Bottom of the lowest band, from local energies, in a tetragonal lattice with space group P4/nbm

A particle in the infinite continuum has H = −∇² + V, where

V = −C₁ − 0.8 C₂
C₁ = cos z
C₂ = sin 2x cos y sin z − cos x sin 2y sin z

The coordinates are the phases bᵢ·r of the cell's reciprocal basis, so ∇² = ∂x² + ∂y² + 0.75∂z², with energies in units of ħ²b₁²/2m. Reciprocal vectors G = (h, j, l) have integer entries, and |G|² = h² + j² + 0.75l². Bound the least energy E₀, which is measured from V's mean.

Bounds are rounded outwards (lower ones down, upper ones up). Percentages come from the printed numbers.

Term by term V ≥ −(1×1 + 0.8×2) = −2.6, and subdividing the cell proves V ≥ v = −1.59. To improve on E₀ ≥ −1.59, write H = (∇ + ∇S)†·(∇ + ∇S) + ε, with S real and periodic. Here ε = V + ∇²S − |∇S|² is the local energy of exp(−S). The first term is nonnegative and annihilates exp(−S), so min ε ≤ E₀ ≤ max ε (Barta).

Build S from C₁ and C₂. Each symmetrized wave C below has −∇²C = tC, so its coefficient in ∇Cᵢ·∇Cⱼ is that in CᵢCⱼ times (tᵢ + tⱼ − t)/2.

wave | t | size at most
C₁ | 0.75 | 1
C₂ | 5.75 | 2
C₃ = sin x sin y | 2 | 1
C₄ = cos 2z | 3 | 1
C₅ = cos 2x + cos 2y | 4 | 2
C₆ = sin x sin y cos 2z | 5 | 1
C₇ = cos 2x cos 2z + cos 2y cos 2z | 7 | 2
C₈ = sin 2x cos y sin 2z − cos x sin 2y sin 2z | 8 | 2
C₉ = sin 3x sin y + sin x sin 3y | 10 | 2
C₁₀ = sin 3x sin y cos 2z + sin x sin 3y cos 2z | 13 | 2
C₁₁ = cos 4x + cos 4y | 16 | 2
C₁₂ = sin 3x sin 3y | 18 | 1
C₁₃ = cos 4x cos 2z + cos 4y cos 2z | 19 | 2
C₁₄ = cos 4x cos 2y + cos 2x cos 4y | 20 | 2
C₁₅ = sin 3x sin 3y cos 2z | 21 | 1
C₁₆ = cos 4x cos 2y cos 2z + cos 2x cos 4y cos 2z | 23 | 2

C₁² = 1/2 + (1/2) C₄, so |∇C₁|² = 3/8 − (3/8) C₄
C₁C₂ = (1/2) C₈, so ∇C₁·∇C₂ = −(3/8) C₈
C₂² = 1/4 − (1/4) C₃ − (1/4) C₄ + (1/8) C₅ + (1/4) C₆ − (1/8) C₇ − (1/4) C₉ + (1/4) C₁₀ − (1/8) C₁₁ − (1/4) C₁₂ + (1/8) C₁₃ − (1/8) C₁₄ + (1/4) C₁₅ + (1/8) C₁₆, so |∇C₂|² = 23/16 − (19/16) C₃ − (17/16) C₄ + (15/32) C₅ + (13/16) C₆ − (9/32) C₇ − (3/16) C₉ − (3/16) C₁₀ + (9/32) C₁₁ + (13/16) C₁₂ − (15/32) C₁₃ + (17/32) C₁₄ − (19/16) C₁₅ − (23/32) C₁₆

For S = s₁C₁ + s₂C₂, ε has mean −0.375 s₁² − 1.4375 s₂², and its terms include C₁ times −1 − 0.75 s₁ and C₂ times −0.8 − 5.75 s₂.

The coefficients −4/3 and −16/115 would make ∇²S cancel V. Tuned for a term-by-term estimate, S = −0.36 C₁ − 0.14 C₂ gives
ε = −0.076775 − 0.73 C₁ + 0.005 C₂ + 0.023275 C₃ + 0.069425 C₄ − 0.0091875 C₅ − 0.015925 C₆ + 0.0055125 C₇ + 0.0378 C₈ + 0.003675 C₉ + 0.003675 C₁₀ − 0.0055125 C₁₁ − 0.015925 C₁₂ + 0.0091875 C₁₃ − 0.0104125 C₁₄ + 0.023275 C₁₅ + 0.0140875 C₁₆.
The waves add up to at most 1.0860 in size, so E₀ ≥ −1.163.

Tuned for the true minimum, S = −0.61 C₁ − 0.12 C₂ gives
ε = −0.1602375 − 0.5425 C₁ − 0.11 C₂ + 0.0171 C₃ + 0.1548375 C₄ − 0.00675 C₅ − 0.0117 C₆ + 0.00405 C₇ + 0.0549 C₈ + 0.0027 C₉ + 0.0027 C₁₀ − 0.00405 C₁₁ − 0.0117 C₁₂ + 0.00675 C₁₃ − 0.00765 C₁₄ + 0.0171 C₁₅ + 0.01035 C₁₆.
Subdivision proves −0.590 ≤ ε ≤ 0.57 everywhere.

Since min ε is concave in S, it can be maximized numerically, and then proved by subdivision. The listed waves join S in order of their terms' sizes in the last ε above. The shortfall is measured from the upper end of −0.46551 ≤ E₀ ≤ −0.46550, which Ritz's method and a Schur complement give in 572 fully symmetric functions (the ground state is positive, so it has that symmetry).

waves in S | rounded coefficients of C₁, C₂ | E₀ ≥ | relative shortfall | time
C₁ and C₂ | −0.60, −0.12 | −0.587 | 26% | 0.3 s
+ C₄, C₈ | −0.83, −0.13 | −0.537 | 15% | 0.2 s
+ C₃, C₁₅, C₁₆ | −0.83, −0.13 | −0.525 | 13% | 0.5 s
+ C₅, C₆, C₁₂, C₁₃, C₁₄ | −0.85, −0.13 | −0.499 | 7.2% | 0.7 s
+ C₇, C₉, C₁₀, C₁₁ | −0.86, −0.13 | −0.491 | 5.5% | 0.7 s
+ 16 more from the previous row's ε | −1.00, −0.14 | −0.4707 | 1.1% | 1.4 s

The dual of the first row minimizes the energy over densities subject only to the uncertainty relation ⟨−∇²⟩ ≥ (9/64) ⟨C₁⟩²/⟨3/8 − (3/8) C₄⟩ and those for other mixtures of C₁ and C₂. These means are uncertified:

mean of | relaxed density | ground state
C₁ | 0.66 | 0.67
C₂ | 0.17 | 0.05
−∇² | 0.21 | 0.24

Second-order perturbation theory gives −1²×(1/2)/0.75 − 0.8²×(1/4)/5.75 ≈ −0.6945, which is provably too low, by about 49% of |E₀|.